Two-electron density-matrix bounds for the trimethine cyanine cation (C₃H₇N₂⁺), (12e, 11o)

The model geometry is planar C2v, with these bond lengths in Å: C1–N1, C3–N2 1.31; C1–C2, C2–C3 1.38; N1–H1, N2–H6 1.01; N1–H2, N2–H7 1.01; C1–H3, C3–H5 1.08; C2–H4 1.08. Angles: C3–C2–C1 122°, N1–C1–C2 124°, H3–C1–C2 119°, H1–N1–C1 121°, H2–N1–C1 122°. Dihedrals: C3–C2–C1–N1 180°, H1–N1–C1–C2 0°. H is the Coulomb Hamiltonian of 12 electrons in the 11 natural orbitals of a ¹A₁ CASSCF/cc-pVDZ solution, with 13 inner orbitals (7 a₁, 6 b₂) kept full. This finite model is defined by its integrals in double precision, and its lower bounds say nothing about the continuum.

Orbitals (C2v labels; main atomic weights):
1 (b₁): π(C–C); C2 2p 51%, C1/C3 2p 46%
2 (a₁): σ(C2–H4); H4 1s 40%, C2 2p 39%
3 (b₂): σ(N1–H1, N2–H6); N 2p 48%, H1/H6 1s 36%
4 (a₁): σ(N1–H1, N2–H6); N 2p 44%, H1/H6 1s 32%
5 (a₂): π(C–N); N 2p 71%, C1/C3 2p 29%
6 (b₁): nonbonding π; N 2p 86%, C2 2p 12%
7 (a₂): π*(C–N); C1/C3 2p 61%, N 2p 27%, non-valence 12%
8 (b₁): π*(C–N, C–C); C1/C3 2p 39%, C2 2p 24%, non-valence 27%
9 (a₁): σ*(N1–H1, N2–H6); H1/H6 1s 55%, N 2p 21%
10 (b₂): σ*(N1–H1, N2–H6); H1/H6 1s 59%, N 2p 22%
11 (a₁): σ*(C2–H4); H4 1s 51%, C2 2p 24%

The determinant Φ with occupations |22222200000⟩ lies at −226.3875 hartree. E is H's lowest singlet eigenvalue, in millihartree (mEh) from there, and −E will be called the correlation energy. How closely does each positivity condition bound E, and what does it forbid?

Energy bounds are rounded outwards (lower ones down, upper ones up). The gaps and percentages that follow come from the printed numbers, and are rounded down where marked ≥.

⟨H⟩ is linear in the one- and two-electron density matrices (the moments), so its minimum under conditions that every state obeys is a lower bound, here certified in interval arithmetic. The minimizing moments are called the optimum. With annihilators a, occupations n = a†a and their total N, ⟨B†B⟩ ≥ 0 for any linear combination B of monomials aa (D), a†a† (Q) or a†a (G). For aaa (T1) or a†aa (T2), the three-electron terms cancel in ⟨B†B + BB†⟩ ≥ 0. The moments are spin-invariant, and obey the sum rules ⟨X(N − 12)⟩ = ⟨XS_z⟩ = 0 for X = 1 or a†a. So the 12 electrons form 21 singlet and 45 triplet pairs, and the 10 holes 15 and 30. The 1,033 distinct moments fill blocks of these sizes.
operators | A₁ | A₂ | B₁ | B₂
D, Q, spin 0 | 22 | 14 | 16 | 14
D, Q, spin 1 | 11 | 14 | 16 | 14
G, spin 0 | 33 | 28 | 32 | 28
G, spin 1 | 33 | 28 | 32 | 28
T1, spin 1/2 | 112 | 108 | 112 | 108
T1, spin 3/2 | 36 | 44 | 41 | 44
T2, spin 1/2 | 340 | 326 | 339 | 326
T2, spin 3/2 | 148 | 152 | 153 | 152

H couples Φ by V = 121 mEh to a function with occupations |22221111000⟩ that lies Δ = 1616 above it, so those two alone reach about Δ/2 − √(V² + Δ²/4) = −9.0. Full CI (15,416 ¹A₁ functions) gives a state Ψ with the leading weights |22222200000⟩ 0.938, |22221111000⟩ 0.0093, |22222020000⟩ 0.0079, |22112200110⟩ 0.0057, |20222200002⟩ 0.0052, |22220220000⟩ 0.0046 and occupations 1.994, 1.983, 1.980, 1.980, 1.973, 1.963, 0.046, 0.024, 0.020, 0.020, 0.017. Ψ proves E ≤ −106.779 and is numerically exact, so a lower bound's gap to that is its own slack. Among cheaper upper bounds, CISD (137 functions) gives −101.5, CISDT (889 functions) gives −102.1 and CISDTQ (3,453 functions) gives −106.667.

In the ladder, Pauli caps each spin orbital at one electron. An eigenvalue is the least value of a condition's mean square over B with coefficients of norm 1, and the last column has those below −10⁻⁵ of the next two conditions, at each optimum.
conditions | E ≥ | gap | gap over −E | seconds | eigenvalues
D | −14857 | 14750.221 | 13814% | 0.8 | Q −5.0, G −30
D+Pauli | −8431 | 8324.221 | 7796% | 0.7 | Q −1.0, G −7.7
DQ | −1683 | 1576.221 | 1476% | 0.7 | G −3.1, T1 −0.50
DG | −125.35 | 18.571 | 17% | 1.1 | Q −0.022, T1 −0.021
DQG | −117.40 | 10.621 | 9.9% | 1.4 | T1 −0.0062, T2 −0.0091
DQG+T1 | −109.65 | 2.871 | 2.7% | 3.8 | T2 −0.0044
DQG+T2 | −107.026 | 0.247 | 0.23% | 32 | T1 −0.00002
DQG+T1+T2 | −107.025 | 0.246 | 0.23% | 35 | –

D alone lets orbital 3 [σ(N1–H1, N2–H6)] hold 5.53 electrons, and Pauli closes 44% of the D gap.

The D+Pauli optimum violates Q, for example on orbital 2 [σ(C2–H4)]. For B = a†₂↑a†₂↓, B†B = (1−n₂↑)(1−n₂↓) = 1 − n₂↑ − n₂↓ + n₂↑n₂↓ has the mean 0.007 in Ψ, but −0.920 in that optimum. In all, Q closes 81% of the D+Pauli gap. Imposing this inequality alone gives E ≥ −8375, or 0.8% of the gain from Q.

The DQ optimum violates G, for example on orbitals 3 [σ(N1–H1, N2–H6)], 5 [π(C–N)], 7 [π*(C–N)] and 10 [σ*(N1–H1, N2–H6)]. Take B₁ = a†₇↑a₁₀↑ and B₂ = a†₅↑a₃↑.
rounded mean of | Ψ | DQ
B₁†B₁ = (1−n₇↑)n₁₀↑ = n₁₀↑ − n₇↑n₁₀↑ | 0.009 | 0.037
B₂†B₂ = n₃↑(1−n₅↑) = n₃↑ − n₃↑n₅↑ | 0.013 | 0.002
B₁†B₂ = a†₁₀↑a₇↑a†₅↑a₃↑ = a†₅↑a†₁₀↑a₇↑a₃↑ | 0.004 | 1.006
In the last column the cross term's size exceeds the Cauchy–Schwarz limit √(0.037×0.002) = 0.009. For B = B₁ − B₂, ⟨B†B⟩ = 0.037 + 0.002 − 2×1.006 = −1.973, against 0.014 in Ψ. In all, G closes 99.3% of the DQ gap. Imposing this 2×2 block alone gives E ≥ −1681, or 0.1% of the gain from G. All of G on these 4 orbitals gives E ≥ −1681, or 0.1% of that gain.

The DG optimum violates Q, for example on orbitals 1 [π(C–C)], 6 [nonbonding π] and 7 [π*(C–N)]. Take B₁ = a†₇↑a†₇↓, B₂ = a†₆↑a†₆↓ and B₃ = a†₁↑a†₁↓.
rounded mean of | Ψ | DG
B₁†B₁ = (1−n₇↑)(1−n₇↓) = 1 − n₇↑ − n₇↓ + n₇↑n₇↓ | 0.968 | 0.962
B₂†B₂ = (1−n₆↑)(1−n₆↓) = 1 − n₆↑ − n₆↓ + n₆↑n₆↓ | 0.010 | 0.017
B₃†B₃ = (1−n₁↑)(1−n₁↓) = 1 − n₁↑ − n₁↓ + n₁↑n₁↓ | 0.002 | 0.004
B₁†B₂ = a₇↓a₇↑a†₆↑a†₆↓ = a†₆↑a†₆↓a₇↓a₇↑ | −0.089 | −0.109
B₁†B₃ = a₇↓a₇↑a†₁↑a†₁↓ = a†₁↑a†₁↓a₇↓a₇↑ | −0.035 | −0.068
B₂†B₃ = a₆↓a₆↑a†₁↑a†₁↓ = a†₁↑a†₁↓a₆↓a₆↑ | 0.004 | −0.002
For B = B₁ + 4B₂ + 5B₃, the last column gives ⟨B†B⟩ = 0.962 + 16×0.017 + 25×0.004 − 8×0.109 − 10×0.068 − 40×0.002 = −0.298, against 0.276 in Ψ. In all, Q closes 43% of the DG gap. Imposing this 3×3 block alone gives E ≥ −125.25, or 1.3% of the gain from Q. All of Q on these 3 orbitals gives E ≥ −125.25, or 1.3% of that gain.

The DQG optimum violates T1, for example on orbitals 1 [π(C–C)], 7 [π*(C–N)] and 8 [π*(C–N, C–C)]. For B = a₈↑a₇↑a₁↑ (braces are anticommutators), {B†, B} = n₁↑n₇↑n₈↑ + (1−n₁↑)(1−n₇↑)(1−n₈↑) = 1 − n₁↑ − n₇↑ − n₈↑ + n₁↑n₇↑ + n₁↑n₈↑ + n₇↑n₈↑ has the mean 0.0003 in Ψ, but −0.0013 in that optimum. In all, T1 closes 73% of the DQG gap. Imposing this inequality alone gives E ≥ −117.36, or 0.5% of the gain from T1. All of T1 on these 3 orbitals gives E ≥ −117.35, or 0.6% of that gain.

The DQG optimum violates T2, for example on orbitals 5 [π(C–N)], 6 [nonbonding π], 7 [π*(C–N)] and 11 [σ*(C2–H4)]. Take B₁ = a†₁₁↓a₆↓a₆↑, B₂ = a†₁₁↓a₅↓a₅↑ and B₃ = a†₁₁↓a₇↓a₇↑.
rounded mean of | Ψ | DQG
{B₁†, B₁} = n₆↑n₆↓(1−n₁₁↓) + (1−n₆↑)(1−n₆↓)n₁₁↓ = n₁₁↓ + n₆↑n₆↓ − n₆↑n₁₁↓ − n₆↓n₁₁↓ | 0.9651 | 0.9718
{B₂†, B₂} = n₅↑n₅↓(1−n₁₁↓) + (1−n₅↑)(1−n₅↓)n₁₁↓ | 0.9711 | 0.9709
{B₃†, B₃} = n₇↑n₇↓(1−n₁₁↓) + (1−n₇↑)(1−n₇↓)n₁₁↓ | 0.0224 | 0.0138
{B₁†, B₂} = [(1−n₁₁↓) + n₁₁↓]a†₆↑a†₆↓a₅↓a₅↑ = a†₆↑a†₆↓a₅↓a₅↑ | 0.0076 | 0.0089
{B₁†, B₃} = [(1−n₁₁↓) + n₁₁↓]a†₆↑a†₆↓a₇↓a₇↑ = a†₆↑a†₆↓a₇↓a₇↑ | −0.0889 | −0.1031
{B₂†, B₃} = [(1−n₁₁↓) + n₁₁↓]a†₅↑a†₅↓a₇↓a₇↑ = a†₅↑a†₅↓a₇↓a₇↑ | −0.0682 | −0.0737
For B = B₁ + B₂ + 10B₃, the last column gives ⟨B†B + BB†⟩ = 0.9718 + 0.9709 + 100×0.0138 + 2×0.0089 − 20×0.1031 − 20×0.0737 = −0.1955, against 1.0494 in Ψ. In all, T2 closes 98% of the DQG gap. Imposing this 3×3 block alone gains next to nothing. All of T2 on these 4 orbitals gains next to nothing.

The DQG+T1 optimum violates T2, for example on orbitals 1 [π(C–C)], 2 [σ(C2–H4)], 5 [π(C–N)], 6 [nonbonding π], 7 [π*(C–N)], 8 [π*(C–N, C–C)] and 11 [σ*(C2–H4)]. Take B₁ = a†₈↓a₆↑a₁↑, B₂ = a†₂↓a₁₁↑a₁↑, B₃ = a†₅↓a₇↑a₁↑ and B₄ = a†₁↓a₈↑a₁↑.
rounded mean of | Ψ | DQG+T1
{B₁†, B₁} = n₁↑n₆↑(1−n₈↓) + (1−n₁↑)(1−n₆↑)n₈↓ = n₈↓ + n₁↑n₆↑ − n₁↑n₈↓ − n₆↑n₈↓ | 0.97189 | 0.97282
{B₂†, B₂} = n₁↑(1−n₂↓)n₁₁↑ + (1−n₁↑)n₂↓(1−n₁₁↑) | 0.00933 | 0.00937
{B₃†, B₃} = n₁↑(1−n₅↓)n₇↑ + (1−n₁↑)n₅↓(1−n₇↑) | 0.00842 | 0.00808
{B₄†, B₄} = n₁↑(1−n₁↓)n₈↑ + (1−n₁↑)n₁↓(1−n₈↑) | 0.00092 | 0.00067
{B₁†, B₂} = −[n₁↑ + (1−n₁↑)]a†₂↓a†₆↑a₁₁↑a₈↓ = −a†₂↓a†₆↑a₁₁↑a₈↓ | −0.00454 | −0.00903
{B₁†, B₃} = [n₁↑ + (1−n₁↑)]a†₅↓a†₆↑a₈↓a₇↑ = a†₅↓a†₆↑a₈↓a₇↑ | 0.04478 | 0.04305
{B₁†, B₄} = [n₁↑ + (1−n₁↑)]a†₁↓a†₆↑a₈↓a₈↑ = a†₁↓a†₆↑a₈↓a₈↑ | −0.00516 | −0.00462
{B₂†, B₃} = −[n₁↑ + (1−n₁↑)]a†₅↓a†₁₁↑a₇↑a₂↓ = −a†₅↓a†₁₁↑a₇↑a₂↓ | −0.00022 | −0.00034
{B₂†, B₄} = −[n₁↑ + (1−n₁↑)]a†₁↓a†₁₁↑a₈↑a₂↓ = −a†₁↓a†₁₁↑a₈↑a₂↓ | 0.00079 | 0.00157
{B₃†, B₄} = −[n₁↑ + (1−n₁↑)]a†₁↓a†₇↑a₈↑a₅↓ = −a†₁↓a†₇↑a₈↑a₅↓ | 0.00159 | 0.00185
For B = B₁ − 6B₂ − 12B₃ + 37B₄, the last column gives ⟨B†B + BB†⟩ = 0.97282 + 36×0.00937 + 144×0.00808 + 1369×0.00067 + 12×0.00903 − 24×0.04305 − 74×0.00462 − 144×0.00034 − 444×0.00157 − 888×0.00185 = −0.26467, against 0.58329 in Ψ. In all, T2 closes 91% of the DQG+T1 gap. Imposing this 4×4 block alone gains next to nothing. All of T2 on these 7 orbitals gives E ≥ −109.54, or 4.2% of the gain from T2.

The optima's moments, here and above, are uncertified. In this selection, n with no arrow counts both spins, and S is an orbital's spin.
rounded mean of | Ψ | DQG+T1+T2 | DQG+T1 | DQG | DQ
n₁ | 1.994 | 1.993 | 1.993 | 1.986 | 1.893
n₂ | 1.983 | 1.983 | 1.982 | 1.981 | 1.854
n₃ | 1.980 | 1.980 | 1.979 | 1.979 | 1.000
n₄ | 1.980 | 1.980 | 1.979 | 1.978 | 1.075
n₅ | 1.973 | 1.973 | 1.972 | 1.968 | 1.000
n₆ | 1.963 | 1.963 | 1.961 | 1.957 | 1.074
n₇ | 0.046 | 0.047 | 0.050 | 0.063 | 1.000
n₈ | 0.024 | 0.024 | 0.024 | 0.025 | 1.030
n₉ | 0.020 | 0.020 | 0.021 | 0.022 | 0.936
n₁₀ | 0.020 | 0.020 | 0.021 | 0.022 | 1.000
n₁₁ | 0.017 | 0.017 | 0.018 | 0.019 | 0.139
a†₇↑a†₇↓a₆↓a₆↑ | −0.089 | −0.089 | −0.093 | −0.103 | 0.000
a†₁₁↑a†₁₁↓a₂↓a₂↑ | −0.074 | −0.074 | −0.075 | −0.078 | −0.149
a†₇↑a†₇↓a₅↓a₅↑ | −0.068 | −0.068 | −0.069 | −0.074 | 0.000
S₇·S₈ | −0.008 | −0.008 | −0.007 | −0.008 | 0.000
S₅·S₆ | −0.007 | −0.007 | −0.007 | −0.008 | 0.000

So −107.025 ≤ E ≤ −106.779. CISD provably holds at least 101.5/117.40 ≥ 86.4% of the correlation energy by DQG, and 101.5/107.025 ≥ 94.8% by DQG+T1+T2.